Ising model on the square-octagon lattice, with J₁, J₂, J₄, J₅ and J₆

The infinite square-octagon lattice consists of the integer points (x, y) with exactly one coordinate divisible by 3, with metric R² = x² + y². Each site has a spin σ = ±1, and H = Σ J σᵢσⱼ, counting each pair once, with couplings labelled by symmetry class.

class | R² | example | pairs per site
1 | 1 | (1,0) to (2,0) | 1/2
2 | 2 | (1,0) to (0,1) | 1
4 | 5 | (2,0) to (0,1) | 2
5 | 8 | (2,0) to (0,2) | 1
6 | 9 | (−2,0) to (1,0) | 1

Bound the ground-state energy per site, E₀, for (J₁, J₂, J₄, J₅, J₆) = (−5, 2, −1, 1, 1), (5, 3, 1, −1, 1), (3, −1, 1, 3, 1), (3, −2, −2, −1, −1) and (5, −1, −1, −1, −1).

With spatial averages C = ⟨σᵢσⱼ⟩, the energy per site is E = (1/2)J₁C₁ + J₂C₂ + 2J₄C₄ + J₅C₅ + J₆C₆. An inequality that holds in every state of a small cluster can be averaged over all the cluster's symmetry images. That makes it a linear constraint on these moments in any configuration, periodic or not. Below, a, b, c, … are the values on a cluster's sites, in order, and brackets give the classes of their pairs. Each step adds a constraint that the last optimum violates, and minimizes E again. The steps were picked from a wider search, with the final certificate known.

For (−5, 2, −1, 1, 1), E = −(5/2)C₁ + 2C₂ − 2C₄ + C₅ + C₆. Term by term, E ≥ −17/2 at the moments (C₁, C₂, C₄, C₅, C₆) = (1, −1, 1, −1, −1).
On the triangle a (1,0), b (2,0), c (0,1) [ab in class 1; ac in 2; bc in 4], ⟨(a−b+c)²⟩ = 3 − 2C₁ + 2C₂ − 2C₄ ≥ 1, as the sum is odd, so L₁ = 1 − C₁ + C₂ − C₄ ≥ 0. It was −2 at the last optimum; now linear programming gives E ≥ −9/2 at (1, −1, −1, −1, −1).
On the triangle a (−2,0), b (1,0), c (0,1) [bc in 2; ac in 4; ab in 6], (a+b+c)² ≥ 1 gives L₂ = 1 + C₂ + C₄ + C₆ ≥ 0. It was −2, but (1, 0, 0, −1, −1) still reaches −9/2.
On (1,0), (2,0), (0,2) [ab in 1; ac in 4; bc in 5], (b+c−a)² ≥ 1 gives L₃ = 1 − C₁ − C₄ + C₅ ≥ 0. It was −1; now E ≥ −7/2 at (1, 0, 0, 0, −1).
The certificate is E + 7/2 = (3/2)L₁ + (1/2)L₂ + L₃ + (1/2)(1 + C₆), in which no term is negative. From above, a search of periodic cells suggests σ = −1 only where 3x + y ≡ 0, 1, 5 mod 6 (8-site cell). Per cell 4 of 4, 8 of 8, 0 of 16, 8 of 8 and 8 of 8 pairs are antiparallel, and the moments are (−1, −1, 1, −1, −1), so E₀ = −7/2.
Relative to the ordering energy (a uniformly random configuration’s energy minus this one’s), 7/2, the gap went 143%, 29%, 29%, 0, and dropping one constraint reopens it to 86% (L₁), 29% (L₂) or 29% (L₃). The simpler choice of σ = −1 only where x ≡ 0 mod 3 (4-site cell) has moments (1, −1, −1, −1, 1), so the certificate's nonzero term is 1 + C₆ = 2, and it lies (1/2)·2 = 1 above the lower bound.

For (5, 3, 1, −1, 1), E = (5/2)C₁ + 3C₂ + 2C₄ − C₅ + C₆. With L₁ to L₃, E ≥ −15/2 at (−1, −1, −1, 1, 1).
On the sites of L₁, (a+b+c)² ≥ 1 gives L₄ = 1 + C₁ + C₂ + C₄ ≥ 0. It was −2; now E ≥ −11/2 at (−1, −1, 1, 1, −1).
On the sites of L₃, (a+b−c)² ≥ 1 gives L₅ = 1 + C₁ − C₄ − C₅ ≥ 0. It was −2; now E ≥ −4 at (0, −1, 0, 1, 0).
The certificate is E + 4 = L₂ + (7/4)L₄ + (3/4)L₅ + (1/4)(1 + C₂) + (1/4)(1 − C₅). Take σ = −1 only where y ≡ 0 mod 2 (8-site cell). Per cell 2 of 4, 8 of 8, 8 of 16, 0 of 8 and 4 of 8 pairs are antiparallel, which matches the optimum, so E₀ = −4.
Relative to the ordering energy, 4, the gap went 88%, 38%, 0, and dropping one constraint reopens it to 25% (L₂), 88% (L₄) or 38% (L₅). For general couplings the multipliers are J₆ on L₂, (J₁ + 4J₄ − 2J₆)/4 on L₄, (J₁ − 4J₄ + 2J₆)/4 on L₅, (4J₂ − J₁ − 4J₄ − 2J₆)/4 on (1 + C₂) and (4J₄ − J₁ − 4J₅ − 2J₆)/4 on (1 − C₅). Varying J₄ alone, the proof holds for 3/4 ≤ J₄ ≤ 5/4. Below 3/4 the structure is beaten by σ = −1 only where 3x + y ≡ 0, 1, 5 mod 6 (8-site cell), with moments (−1, −1, 1, −1, −1). Above 5/4 it is beaten by σ = −1 only where x + y ≡ 0 mod 2 (8-site cell), with moments (−1, 1, −1, 1, −1).

For (3, −1, 1, 3, 1), E = (3/2)C₁ − C₂ + 2C₄ + 3C₅ + C₆. With L₁ to L₅, E ≥ −17/2 at (−1, 1, −1, −1, −1).
On the sites of L₃, (a+b+c)² ≥ 1 gives L₆ = 1 + C₁ + C₄ + C₅ ≥ 0. It was −2; now E ≥ −11/2 at (1, 1, −1, −1, −1).
On (−2,0), (1,0), (0,2) [bc in 4; ac in 5; ab in 6], (a+b+c)² ≥ 1 gives L₇ = 1 + C₄ + C₅ + C₆ ≥ 0. It was −2; now E ≥ −9/2 at (−1, 1, 1, −1, −1).
On the sites of L₁, (a+b−c)² ≥ 1 gives L₈ = 1 + C₁ − C₂ − C₄ ≥ 0. It was −2; now E ≥ −4 at (0, 1, 0, −1, 0).
The certificate is E + 4 = (5/4)L₆ + L₇ + (1/4)L₈ + (3/4)(1 − C₂) + (3/4)(1 + C₅). Take σ = −1 only where y ≡ 0, 1, 5 mod 6 (8-site cell). Per cell 2 of 4, 0 of 8, 8 of 16, 8 of 8 and 4 of 8 pairs are antiparallel, which matches the optimum, so E₀ = −4.
Relative to the ordering energy, 4, the gap went 113%, 38%, 13%, 0, and dropping one constraint reopens it to 63% (L₆), 38% (L₇) or 13% (L₈). For general couplings the multipliers are (J₁ + 4J₄ − 2J₆)/4 on L₆, J₆ on L₇, (J₁ − 4J₄ + 2J₆)/4 on L₈, (4J₄ − J₁ − 4J₂ − 2J₆)/4 on (1 − C₂) and (4J₅ − J₁ − 4J₄ − 2J₆)/4 on (1 + C₅). Varying J₄ alone, the proof holds for 1/4 ≤ J₄ ≤ 5/4. Below 1/4 the structure is beaten by σ = −1 only where 3x + y ≡ 0, 1, 5 mod 6 (8-site cell), with moments (−1, −1, 1, −1, −1).

For (3, −2, −2, −1, −1), E = (3/2)C₁ − 2C₂ − 4C₄ − C₅ − C₆. With L₁ to L₈, E ≥ −13/2 at (1, 1, 1, 1, 1).
The certificate is E + 13/2 = L₅ + (1/2)L₈ + (3/2)(1 − C₂) + (5/2)(1 − C₄) + (1 − C₆). Take σ = +1 everywhere. Per cell 0 of 2, 0 of 4, 0 of 8, 0 of 4 and 0 of 4 pairs are antiparallel, which matches the optimum, so E₀ = −13/2.
Relative to the ordering energy, 13/2, dropping one constraint reopens the gap to 15% (L₈). Dropping just L₅ costs nothing. As C₁ = 1 + L₈ − (1 − C₂) − (1 − C₄), and C₁ ≤ 1 always, any configuration within ε of E₀ has 1 − (2/3)ε ≤ C₁ ≤ 1.

For (5, −1, −1, −1, −1), E = (5/2)C₁ − C₂ − 2C₄ − C₅ − C₆. With L₁ to L₈, E ≥ −7/2 at (−1, 1, −1, 1, 1).
The certificate is E + 7/2 = L₅ + L₈ + (1/2)(1 + C₁) + (1 − C₆). Take σ = −1 only where x − y ≡ 1 mod 3 (4-site cell). Per cell 2 of 2, 2 of 4, 4 of 8, 2 of 4 and 0 of 4 pairs are antiparallel, and the moments are (−1, 0, 0, 0, 1), so E₀ = −7/2.
Relative to the ordering energy, 7/2, dropping one constraint reopens the gap to 57% (L₅) or 57% (L₈).

The searches whose results were kept took under 0.01 s, with candidate clusters and inequalities already listed.